Eight neutrons in the 0j15/2 shell with a Gaussian force: bounds on the lowest I = 2 level

Eight neutrons occupy one j = 15/2 orbit, a finite basis of 16 states. In MeV,
H = −2 n₀ − 0.88 n₂ − 0.46 n₄ − 0.32 n₆ − 0.25 n₈ − 0.21 n₁₀ − 0.18 n₁₂ − 0.15 n₁₄,
where n_J counts the pairs of angular momentum J = 0, 2, …, 14. The pair energies come, scaled and rounded, from an attraction ∝ exp(−r²/μ²) that is the same in all partial waves, with μ = 0.5 in units of the oscillator length. Bound E, the lowest of the 16 levels with total spin I = 2.

After allowing for any numerical error, bounds are rounded outwards (lower ones down, upper ones up), and the certificate's collected terms down. Gaps and percentages come from the printed numbers.

⟨H⟩ depends only on the mean n_J ≥ 0, so minimizing it under any conditions that every state obeys bounds E from below. There are 8·7/2 = 28 pairs, so E ≥ 28·(−2) = −56. Written as a sum over pairs, I² fixes X = 6 n₂ + 20 n₄ + 42 n₆ + 72 n₈ + 110 n₁₀ + 156 n₁₂ + 210 n₁₄ at I(I + 1) + 8·6·j(j + 1) = 6 + 3060 = 3066. These sum rules give −28.99, at n₀ = 67/5 and n₁₄ = 73/5.

The square of the rank-k multipole operator (k = 2, …, 15) can't be negative. Recoupled into pairs, it is G_k = 8 + 2 Σ R_k(J) n_J ≥ 0, with R_k(J) = −16{15/2 15/2 J; 15/2 15/2 k} (a 6j symbol). With v particles unpaired (the seniority), the quasi-spin Casimir gives n₀ = (8 − v)(10 − v)/32. The levels divide into 1 with v = 2, 3 with v = 4, 7 with v = 6 and 5 with v = 8, so n₀ ≤ 3/2.

Of these 15 inequalities the minimum violates eight. Each step imposes the violated one that raises the bound most. Only the closest runners-up are named, and bounds come from the unrounded minima.
1. G₁₅ ≈ 8 − 2 n₀ − 1.3725 n₂ − 0.5635 n₄ − 0.1342 n₆ − 0.0175 n₈ − 0.0011 n₁₀ − 3×10⁻⁵ n₁₂ − 2×10⁻⁷ n₁₄ is −18.8 there. Imposing G₁₅ ≥ 0 gives E ≥ −12.82, at n₀ ≈ 3.87, n₈ ≈ 14.50 and n₁₄ ≈ 9.63. In its place, n₀ ≤ 3/2 would give −15.92, G₇ (which was −24) would give −16.46 and G₃ (which was −27) would give −16.52.
2. Imposing n₀ ≤ 3/2 gives E ≥ −10.82, at n₀ = 3/2, n₂ ≈ 3.48, n₈ ≈ 12.97 and n₁₄ ≈ 10.05. In its place, G₁₃ (which was −7.1) would give −12.42, G₁₁ (which was −2.6) would give −12.68 and G₅ (which was −16) would give −12.78.
3. G₅ = 8 − (25194 n₀ + 9386 n₂ − 8758 n₄ − 7462 n₆ + 6738 n₈ + 4914 n₁₀ − 9438 n₁₂ + 11154 n₁₄)/12597 is −13.4 there. Imposing G₅ ≥ 0 gives E ≥ −10.81, at n₀ = 3/2, n₂ ≈ 2.50, n₆ ≈ 11.66, n₁₂ ≈ 0.536 and n₁₄ ≈ 11.80. In its place, G₁₂ (which was −1.6) would give −10.81.
4. G₇ ≈ 8 − 2 n₀ + 0.0706 n₂ + 0.7365 n₄ − 0.6279 n₆ + 0.0953 n₈ + 0.3192 n₁₀ − 0.4519 n₁₂ − 0.3395 n₁₄ is −6.39 there. Imposing G₇ ≥ 0 gives E ≥ −10.76, at n₀ = 3/2, n₂ ≈ 3.45, n₆ ≈ 0.877, n₈ ≈ 8.68, n₁₂ ≈ 8.34 and n₁₄ ≈ 5.15. In its place, G₁₃ (which was −2.7) would give −10.78.
5. G₃ = 8 − (881790 n₀ + 642694 n₂ + 194470 n₄ − 236642 n₆ − 400722 n₈ − 164970 n₁₀ + 294294 n₁₂ + 248430 n₁₄)/440895 is −0.14 there. Imposing G₃ ≥ 0 gives E ≥ −10.74, at n₀ = 3/2, n₂ ≈ 3.40, n₆ ≈ 0.898, n₈ ≈ 8.73, n₁₂ ≈ 8.32 and n₁₄ ≈ 5.15. In its place, G₈ (which was −2.6) would give −10.76.
6. G₈ = 8 + (965770 n₀ − 215878 n₂ − 150190 n₄ + 305762 n₆ − 313158 n₈ + 293930 n₁₀ − 359086 n₁₂ − 72670 n₁₄)/482885 is −2.57 there. Imposing G₈ ≥ 0 gives E ≥ −10.74, at n₀ = 3/2, n₂ ≈ 3.347, n₆ ≈ 1.643, n₈ ≈ 7.361, n₁₀ ≈ 1.141, n₁₂ ≈ 7.599 and n₁₄ ≈ 5.410.
Now all 15 hold, and G₁₅ is no longer tight. For a certificate, subtract the conditions with rounded multipliers, collect terms, and give all 28 pairs the lowest coefficient:
H ≥ H − 0.8291 (3/2 − n₀) − 0.09253 G₅ − 0.03187 G₇ − 0.176 G₃ − 0.001732 G₈ − 0.002932 (X − 3066)
≥ 5.3288 − 0.5736 n₀ − 0.5736 n₂ − 0.5283 n₄ − 0.5736 n₆ − 0.5735 n₈ − 0.5736 n₁₀ − 0.5736 n₁₂ − 0.5736 n₁₄
≥ 5.3288 − 28·0.5736 ≥ −10.74.
Leaving out one group at a time, the linear program falls to −15.70 without the odd-rank G_k, to −11.55 without seniority and by just 0.004 (before rounding) without the even-rank G_k.

Trial states in this sector bound E from above. One of greatest G₂, with n_J ≈ 1.25, 1.53, 3.23, 3.54, 3.31, 3.46, 4.23, 7.45, gives E ≤ −9.89. The best I = 2 vector in 515 determinants (20 ms), with n_J ≈ 1.50, 1.87, 2.37, 3.07, 3.54, 4.02, 4.86, 6.78, gives E ≤ −10.332. (The state of seniority 2 does as well, to two decimals.) The best vector's excess of 0.408 MeV over −10.74 comes from the certificate's terms (multiplier times value in the unrounded state), led by 0.09253·1.26 for G₅ (29%), 0.0453·2.37 for n₄ (26%), 0.176·0.543 for G₃ (23%), 0.03187·2.07 for G₇ (16%) and 0.001732·6.88 for G₈ (3%). The other 3% is rounding and smaller terms.

For O of the form a†a†a† (T1) or a†a†a (T2), the three-body terms of O†O + OO† ≥ 0 cancel, which leaves 40 matrix conditions on the n_J, of size ≤ 8. Step 6 violates 31, above all T2 at rank 21/2. That one implies 11 n₀ − 62 n₂ + 29 n₄ + 53 n₆ − 10 n₈ + 73 n₁₀ − 34 n₁₂ + n₁₄ ≥ 0, where step 6 has −347, and this cut alone gives −10.73. With all 40, a minimum (uncertified) has n_J ≈ 1.50, 2.23, 1.73, 3.02, 3.67, 4.23, 5.18, 6.45.
conditions | E ≥ | gap | time
sum rules | −28.99 | 663% | <1 ms
linear program | −10.74 | 14% | 1 ms
+ T1 | −10.67 | 12% | 40 ms
+ T2 | −10.427 | 3.4% | 50 ms
Gaps to the upper bound are shares of the 2.816 MeV of binding below −7.516, the mean energy of all states. So −10.427 ≤ E ≤ −10.332 MeV, with the lower bound from the T2 row, whose own certificate isn't printed.

Adding ⟨H⟩ ≤ −10.33 and extremizing each n_J encloses its mean in the true lowest state.
J | linear program | + T1, T2
0 | 1.01 to 1.50 | 1.40 to 1.50
2 | 0.79 to 3.95 | 1.65 to 2.46
4 | 0.00 to 5.69 | 0.88 to 2.93
6 | 0.00 to 7.38 | 1.76 to 4.14
8 | 0.00 to 8.36 | 2.50 to 4.98
10 | 0.00 to 11.04 | 2.64 to 6.42
12 | 0.55 to 10.61 | 4.10 to 6.92
14 | 2.01 to 10.18 | 4.53 to 7.51
An average state has n₀ = 7/30, so the lowest one has at least 6.0 times as many J = 0 pairs.